A one-dimensional cluster ABC with contact forces

The real line holds one particle A of mass 1, one particle B of mass 4 and a fixed centre C. H = Σpᵢ²/2mᵢ + Σgᵢⱼδ(xᵢ − xⱼ) over three pairs (ħ = 1), where g(AB) = −3, g(AC) = 0 and g(BC) = −4. Is ABC stable, and where is the bottom E of its spectrum?

Decimal bounds, including those on the margin of stability, are rounded outwards (lower ones down, upper ones up). Percentages come from the printed bounds.

A pair of reduced mass μ has the cusp exp(−κ|x|), with κ = −μg: κ(AB) = 3 × 4/5 = 12/5, κ(AC) = 0 × 1 = 0 and κ(BC) = 4 × 4 = 16. So AB is bound at −½ × 12/5 × 3 = −18/5 and BC is bound at −½ × 16 × 4 = −32.

Share each particle's kinetic energy equally among its attractive pairs (one for A, two for B), which then have reduced masses μ(AB) = 8/9 and μ(BC) = 8. That gives E ≥ −Σμg²/2 = −68.

Barta: E is at least the least Hψ/ψ of any positive ψ. The product ψ of the three cusps cancels every δ, and decays in each gap at the rate a = Σκ of the pairs spanning it. With vᵢ = −∂ᵢ ln ψ/mᵢ, the three orderings up to reflection have
ordering | a | v | Hψ/ψ = −Σ½mv² | probability
ABC | 12/5, 16 | −12/5, −17/5, 0 | −72/25 − 578/25 = −26 | 1/2
ACB | 12/5, 92/5 | −12/5, 0, 23/5 | −72/25 − 1058/25 = −226/5 | 10/23
BAC | 92/5, 16 | −23/5, 12/5, 0 | −1058/25 − 72/25 = −226/5 | 3/46
The least value, in ACB and BAC, proves E ≥ −226/5 = −45.2000. The probabilities go as 1/Πa, and averaging gives E ≤ −178/5 = −35.6000.

The v need not be a gradient. Squaring ∂ᵢ + mᵢvᵢ proves E ≥ −max Σ½mv² whenever the separation speeds of two neighbours, before and after their exchange, add up to at least −2g: 6 for AB, 0 for AC and 8 for BC. The centre C keeps v = 0. The optimum rounds to this, with v reversed and negated in mirror images.
ordering | v | Σ½mv²
ABC | −3.38, −3.92, 0 | 36.445
ACB | −2.46, 0, 4.08 | 36.3186
BAC | −4.08, 2.46, 0 | 36.3186
In ACB, for instance, AC has 2.46 − 2.46 = 0 with CAB and CB has 4.08 + 3.92 = 8 with ABC. Hence E ≥ −36.445.

For an upper bound, let the rate in a gap depend freely on the two groups that it separates: a = 2.7 for A–BC, 17.5 for B–AC and 17.1 for C–AB.
ordering | probability | v | Σ½mv² | contacts Σga
ABC | 0.4692 | −2.7, −3.6, 0 | 29.57 | −8.1 − 68.4 = −76.5
ACB | 0.4584 | −2.7, 0, 4.375 | 41.93 | −70
BAC | 0.0724 | −4.375, 0.4, 0 | 38.36 | −52.5
The unrounded entries give E ≤ −35.9141, and sums of 3, 8 and 24 such functions give −36.0018, −36.1205 and −36.1342 (0.76 s).

Against E ≤ −36.1342, relative gaps are 88% for shared kinetic energy, 25% for Barta and 0.66% for the unrounded v, whose bound is −36.3719 (8 ms). Uncertified, the optimum's multipliers (and the trial state) give probability 0.491 (0.479) to ACB, 0.422 (0.446) to ABC and 0.087 (0.075) to BAC, while ⟨δ⟩ is 2.84 (2.67) for AB, 2.42 (2.46) for AC and 16.05 (16.07) for BC.

Thresholds are −32 for A + BC, −18/5 for C + AB and 0 for B + AC. So ABC is stable, by at least 4.1342 and at most 4.3719, against A + BC.